Stacking of close-packed layers, with J₁, J₂ and J₄

An infinite stack of close-packed layers has each layer in position A, B or C, unlike the one below. Let σᵢ = +1 if the step to layer i is A→B, B→C or C→A, and −1 otherwise. The energy is the sum over i of w = −J₁σᵢ₋₁σᵢ − J₂σᵢ₋₂σᵢ − J₄σᵢ₋₄σᵢ. Bound the least energy per layer, E₀, over all sequences, for (J₁, J₂, J₄) = (1, −2, −1), (3, 3, −1) and (−7, −2, 2).

Call a layer h if its two neighbours have the same position, and c otherwise. Then σ changes sign exactly at the h layers, so the letters fix every term. A sequence is a walk v → v′ on 8 states, the last three symbols, and w(x) is the cost of appending x. For any function u, u(v′) − u(v) telescopes, so E₀ ≥ min [w + u(v′) − u(v)] over all steps. Any cycle's mean cost is an upper bound, and the best u reaches the minimum mean cycle.

For (1, −2, −1), no step is cheaper than appending c to cch, so E₀ ≥ −1 − 2 − 1 = −4. Howard's policy iteration chooses one step p from each state, at first the cheapest. It keeps the best cycle, reroutes the states that miss it, and solves u(v) = w − (cycle mean) + u(v′) along p. The next round takes the steps of least w + u(v′). The table gives each round's p, after rerouting, and its u.

v | w(c) | w(h) | p₁ | u₁
ccc | 2 | −2 | h | 0
cch | −4 | 4 | c | 1/2
chc | 0 | 0 | c | 3
chh | −2 | 2 | c | 3/2
hcc | 0 | 0 | c | 3/2
hch | −2 | 2 | c | 5/2
hhc | 2 | −2 | h | 2
hhh | −4 | 4 | c | −1/2

Round 1: repeating (hccc) = 8H gives E₀ ≤ −3/2. Take u = u₁. Then no excess Δ = w + u(v′) − u(v) + 3/2 is negative:

v | u | Δ(c) | Δ(h)
ccc | 0 | 7/2 | 0
cch | 1/2 | 0 | 13/2
chc | 3 | 0 | 1
chh | 3/2 | 0 | 3/2
hcc | 3/2 | 0 | 1/2
hch | 5/2 | 0 | 5/2
hhc | 2 | 3 | 0
hhh | −1/2 | 0 | 11/2

Δ vanishes along cch → chc → hcc → ccc → cch, which repeats (ccch), the polytype 8H with layers ABCABACB, so E₀ = (2J₄ − J₁)/2 = −3/2. No other cycle ties. A cheapest fault, …(ccch) cch (ccch)…, pays 1/2 on hcc → cch. Now vary J₂ alone. As E₀ is concave, certificates at the crossings and limits (not shown) prove the whole table.

a ground state | E₀ | range
(ch) = 4H | 1 + J₂ | J₂ ≤ −5/2
(ccch) = 8H | −3/2 | −5/2 ≤ J₂ ≤ 3/2
(c) = 3C | −J₂ | J₂ ≥ 3/2

For (3, 3, −1), no step is cheaper than appending c to chc, so E₀ ≥ −3 − 3 − 1 = −7.

v | w(c) | w(h) | p₁ | u₁ | p₂ | u₂
ccc | −5 | 5 | c | 0 | c | 0
cch | −1 | 1 | c | 0 | c | 0
chc | −7 | 7 | c | −4 | c | −4
chh | 1 | −1 | h | 6 | c | 4
hcc | −7 | 7 | c | −2 | c | −2
hch | 1 | −1 | h | 10 | c | 2
hhc | −5 | 5 | c | −2 | c | −2
hhh | −1 | 1 | c | 2 | c | 2

Gaps are relative to the full range of the energy per layer, from the minimum to the maximum mean cycle, 9.
Round 1: repeating (c) = 3C gives E₀ ≤ −5. The worst step, hch → chc, gives E₀ ≥ 1 − 4 − 10 = −13, a gap of 89%.
Round 2: repeating (c) = 3C gives E₀ ≤ −5. Take u = u₂. Then no excess Δ = w + u(v′) − u(v) + 5 is negative:

v | u | Δ(c) | Δ(h)
ccc | 0 | 0 | 10
cch | 0 | 0 | 10
chc | −4 | 0 | 18
chh | 4 | 0 | 2
hcc | −2 | 0 | 14
hch | 2 | 0 | 6
hhc | −2 | 0 | 14
hhh | 2 | 0 | 6

Δ vanishes along ccc → ccc, which repeats (c), the polytype 3C with layers ABC, so E₀ = −J₁ − J₂ − J₄ = −5. No other cycle ties. A cheapest fault, …(c) hccc (c)…, pays 10 on ccc → cch. Now vary J₄ alone.

a ground state | E₀ | range
(ccch) = 8H | (2J₄ − 3)/2 | J₄ ≤ −9/4
(c) = 3C | −6 − J₄ | J₄ ≥ −9/4

For (−7, −2, 2), no step is cheaper than appending h to chc, so E₀ ≥ −7 − 2 − 2 = −11.

v | w(c) | w(h) | p₁ | u₁
ccc | 7 | −7 | h | 4
cch | 7 | −7 | h | 4
chc | 11 | −11 | h | 4
chh | 3 | −3 | h | 4
hcc | 11 | −11 | h | 0
hch | 3 | −3 | h | 8
hhc | 7 | −7 | h | 8
hhh | 7 | −7 | h | 0

Round 1: repeating (h) = 2H gives E₀ ≤ −7. Take u = u₁. Then no excess Δ = w + u(v′) − u(v) + 7 is negative:

v | u | Δ(c) | Δ(h)
ccc | 4 | 14 | 0
cch | 4 | 14 | 0
chc | 4 | 14 | 0
chh | 4 | 14 | 0
hcc | 0 | 22 | 0
hch | 8 | 6 | 0
hhc | 8 | 6 | 0
hhh | 0 | 22 | 0

Δ vanishes along hhh → hhh, which repeats (h), the polytype 2H with layers AB, so E₀ = J₁ − J₂ − J₄ = −7. No other cycle ties. A cheapest fault, …(h) chhh (h)…, pays 22 on hhh → hhc. Now vary J₄ alone.

a ground state | E₀ | range
(chhh) = 8H | (2J₄ − 7)/2 | J₄ ≤ −3/4
(h) = 2H | −5 − J₄ | J₄ ≥ −3/4